A Lovász matrix for eight Majorana fermions with seven couplings

The γᵢ are Hermitian, with γᵢγⱼ + γⱼγᵢ = 2δᵢⱼ, and act on 16 states, of both fermion parities. A string is a Hermitian product such as iγ₁γ₂, and squares to 1. Enclose the lowest eigenvalue E₀ of
  (a) H = iγ₂γ₄ + γ₁γ₂γ₄γ₅ + γ₁γ₂γ₅γ₈ − γ₁γ₃γ₄γ₈ − γ₁γ₃γ₇γ₈ − γ₂γ₅γ₆γ₈ − γ₃γ₄γ₆γ₇
  (b) H = −2iγ₂γ₄ − γ₁γ₂γ₄γ₅ − 3γ₁γ₂γ₅γ₈ + γ₁γ₃γ₄γ₈ − 2γ₁γ₃γ₇γ₈ − 3γ₂γ₅γ₆γ₈ + γ₃γ₄γ₆γ₇

Bounds are rounded outwards (lower ones down, upper ones up). Percentages come from the rounded numbers as printed.

(a) These terms anticommute:
  iγ₂γ₄ with γ₁γ₂γ₅γ₈, γ₁γ₃γ₄γ₈, γ₂γ₅γ₆γ₈, γ₃γ₄γ₆γ₇
  γ₁γ₂γ₄γ₅ with γ₁γ₂γ₅γ₈, γ₁γ₃γ₇γ₈, γ₃γ₄γ₆γ₇
  γ₁γ₂γ₅γ₈ with γ₂γ₅γ₆γ₈
  γ₁γ₃γ₄γ₈ with γ₁γ₃γ₇γ₈, γ₂γ₅γ₆γ₈
  γ₁γ₃γ₇γ₈ with γ₂γ₅γ₆γ₈
  γ₂γ₅γ₆γ₈ with γ₃γ₄γ₆γ₇
On any set of mutually anticommuting strings P, Σ⟨P⟩² ≤ 1, because the operator Σ⟨P⟩P has the mean Σ⟨P⟩² and squares to that same number. These inequalities can be added with weights. The weighted sets
  1 × {γ₁γ₂γ₄γ₅, γ₃γ₄γ₆γ₇}
  1 × {iγ₂γ₄, γ₁γ₂γ₅γ₈, γ₂γ₅γ₆γ₈}
  1 × {γ₁γ₃γ₄γ₈, γ₁γ₃γ₇γ₈, γ₂γ₅γ₆γ₈}
add up to ⟨iγ₂γ₄⟩² + ⟨γ₁γ₂γ₄γ₅⟩² + ⟨γ₁γ₂γ₅γ₈⟩² + ⟨γ₁γ₃γ₄γ₈⟩² + ⟨γ₁γ₃γ₇γ₈⟩² + 2⟨γ₂γ₅γ₆γ₈⟩² + ⟨γ₃γ₄γ₆γ₇⟩² ≤ 3. By Cauchy–Schwarz, with each squared coupling divided by its coefficient in that sum,
  ⟨H⟩² ≤ 3·(1 + 1 + 1 + 1 + 1 + 1/2 + 1) = 39/2,
so E₀ ≥ −√78/2 ≥ −4.4159.

The strings iγ₂γ₄, γ₁γ₂γ₅γ₈, γ₁γ₂γ₄γ₅, γ₁γ₃γ₇γ₈, γ₁γ₃γ₄γ₈ form an odd cycle in which only neighbours anticommute, so such sets need not be optimal. Write H = Σ hₖPₖ, in the order of H's terms. For a real symmetric N ⪰ 0, the operator Σ NₖₗPₖPₗ is a sum of squares, and the entries of anticommuting pairs drop out of it. With Nₖₗ = −5hₖhₗ for commuting pairs, take N =
  [6, −5, 2, 1, 5, −3, −2]
  [−5, 9, 1, 5, 0, 5, −2]
  [2, 1, 12, 5, 5, 1, 5]
  [1, 5, 5, 9, 7, 3, −5]
  [5, 0, 5, 7, 9, 0, −5]
  [−3, 5, 1, 3, 0, 3, −1]
  [−2, −2, 5, −5, −5, −1, 12]
It is positive semidefinite, since
  xᵀNx = (1/9)(5x₁ + 5x₃ + 7x₄ + 9x₅ − 5x₇)² + (1/3)(−3x₁ + 5x₂ + x₃ + 3x₄ + 3x₆ − x₇)² + (1/6)(2x₂ − 2x₃ − x₇)² + (1/18)(2x₁ + 2x₃ + x₄ − 2x₇)² + (1/2)x₄² + 8(x₃ + x₇)² + (1/2)x₇².
All cross terms cancel in 5H² + Σ NₖₗPₖPₗ = 5·7 + 60. So H² ≤ 19 and E₀ ≥ −√19 ≥ −4.3589.

For an upper bound, start from the uniform mixture with γ₃γ₄γ₆γ₇ = γ₁γ₃γ₇γ₈ = 1, γ₁γ₂γ₅γ₈ = −1. With c = cos θ and s = sin θ, U = exp(iθG/2) has U†PU = cP + i·sPG if P anticommutes with G. Apply U in turn for
  G = iγ₄γ₈, c₁ = 4/5, s₁ = 3/5
  G = iγ₄γ₇, c₂ = 15/17, s₂ = −8/17
  G = γ₁γ₄γ₅γ₈, c₃ = 24/25, s₃ = −7/25
Only products of the fixed strings have nonzero means in the starting state, so ⟨iγ₂γ₄⟩ = c₁s₃ = −28/125, ⟨γ₁γ₂γ₄γ₅⟩ = −s₁c₂c₃ = −216/425, ⟨γ₁γ₂γ₅γ₈⟩ = −c₁c₃ = −96/125, ⟨γ₁γ₃γ₄γ₈⟩ = −c₁s₂c₃ = 768/2125, ⟨γ₁γ₃γ₇γ₈⟩ = c₁c₂ = 12/17, ⟨γ₂γ₅γ₆γ₈⟩ = s₁ = 3/5, ⟨γ₃γ₄γ₆γ₇⟩ = c₁c₃ = 96/125. This gives ⟨H⟩ = −28/125 − 216/425 − 96/125 − 768/2125 − 12/17 − 3/5 − 96/125 = −8363/2125 ≤ −3.9355.

Hence −4.3589 ≤ E₀ ≤ −3.9355, a gap of 11% of the trial energy's depth below the spectrum's mean (at 0). Numerically (uncertified) E₀ ≈ −4.1231, so the lower bound has 56% of the slack.

(b) The weighted sets
  1 × {γ₁γ₂γ₄γ₅, γ₃γ₄γ₆γ₇}
  3 × {iγ₂γ₄, γ₁γ₂γ₅γ₈, γ₂γ₅γ₆γ₈}
  2 × {γ₁γ₃γ₄γ₈, γ₁γ₃γ₇γ₈, γ₂γ₅γ₆γ₈}
add up to 3⟨iγ₂γ₄⟩² + ⟨γ₁γ₂γ₄γ₅⟩² + 3⟨γ₁γ₂γ₅γ₈⟩² + 2⟨γ₁γ₃γ₄γ₈⟩² + 2⟨γ₁γ₃γ₇γ₈⟩² + 5⟨γ₂γ₅γ₆γ₈⟩² + ⟨γ₃γ₄γ₆γ₇⟩² ≤ 6. By Cauchy–Schwarz,
  ⟨H⟩² ≤ 6·(4/3 + 1 + 9/3 + 1/2 + 4/2 + 9/5 + 1) = 319/5,
so E₀ ≥ −7.9875.

With Nₖₗ = −4hₖhₗ for commuting pairs, take N =
  [11, −8, 11, 4, −16, 6, −3]
  [−8, 15, −2, 4, 5, −12, 0]
  [11, −2, 36, 12, −24, 1, 12]
  [4, 4, 12, 10, −14, −3, −4]
  [−16, 5, −24, −14, 33, −4, 8]
  [6, −12, 1, −3, −4, 10, −1]
  [−3, 0, 12, −4, 8, −1, 21]
It is positive semidefinite, since
  xᵀNx = (1/15)(−8x₁ + 15x₂ − 2x₃ + 4x₄ + 5x₅ − 12x₆)² + (1/10)(−2x₁ − 3x₃ + x₄ + 2x₆ − 5x₇)² + (1/57)(19x₁ + 28x₃ + 19x₄ − 40x₅ − 12x₇)² + (1/10)(7x₃ + 5x₄ − 4x₅ + x₇)² + (2/7505)(−42x₃ + 79x₅ − x₇)² + (3/33022)(413x₃ + 418x₇)² + (89/418)x₃².
All cross terms cancel in 4H² + Σ NₖₗPₖPₗ = 4·29 + 136. So H² ≤ 63 and E₀ ≥ −3√7 ≥ −7.9373.

For an upper bound, start from the uniform mixture with γ₃γ₄γ₆γ₇ = −1, γ₁γ₂γ₅γ₈ = γ₁γ₃γ₇γ₈ = 1. Apply U in turn for
  G = iγ₄γ₈, c₁ = 4/5, s₁ = 3/5
  G = γ₂γ₃γ₆γ₇, c₂ = 12/13, s₂ = 5/13
  G = iγ₄γ₇, c₃ = 24/25, s₃ = 7/25
Then ⟨iγ₂γ₄⟩ = c₁s₂c₃ = 96/325, ⟨γ₁γ₂γ₄γ₅⟩ = s₁c₂c₃ = 864/1625, ⟨γ₁γ₂γ₅γ₈⟩ = c₁c₂ = 48/65, ⟨γ₁γ₃γ₄γ₈⟩ = −c₁s₃ = −28/125, ⟨γ₁γ₃γ₇γ₈⟩ = c₁c₃ = 96/125, ⟨γ₂γ₅γ₆γ₈⟩ = s₁ = 3/5, ⟨γ₃γ₄γ₆γ₇⟩ = −c₁c₂ = −48/65. This gives ⟨H⟩ = −2·(96/325) − 864/1625 − 3·(48/65) − 28/125 − 2·(96/125) − 3·(3/5) − 48/65 ≤ −7.6363.

Hence −7.9373 ≤ E₀ ≤ −7.6363, a gap of 3.9% of the trial energy's depth below the spectrum's mean (at 0). Numerically E₀ ≈ −7.7550, so the lower bound has 61% of the slack.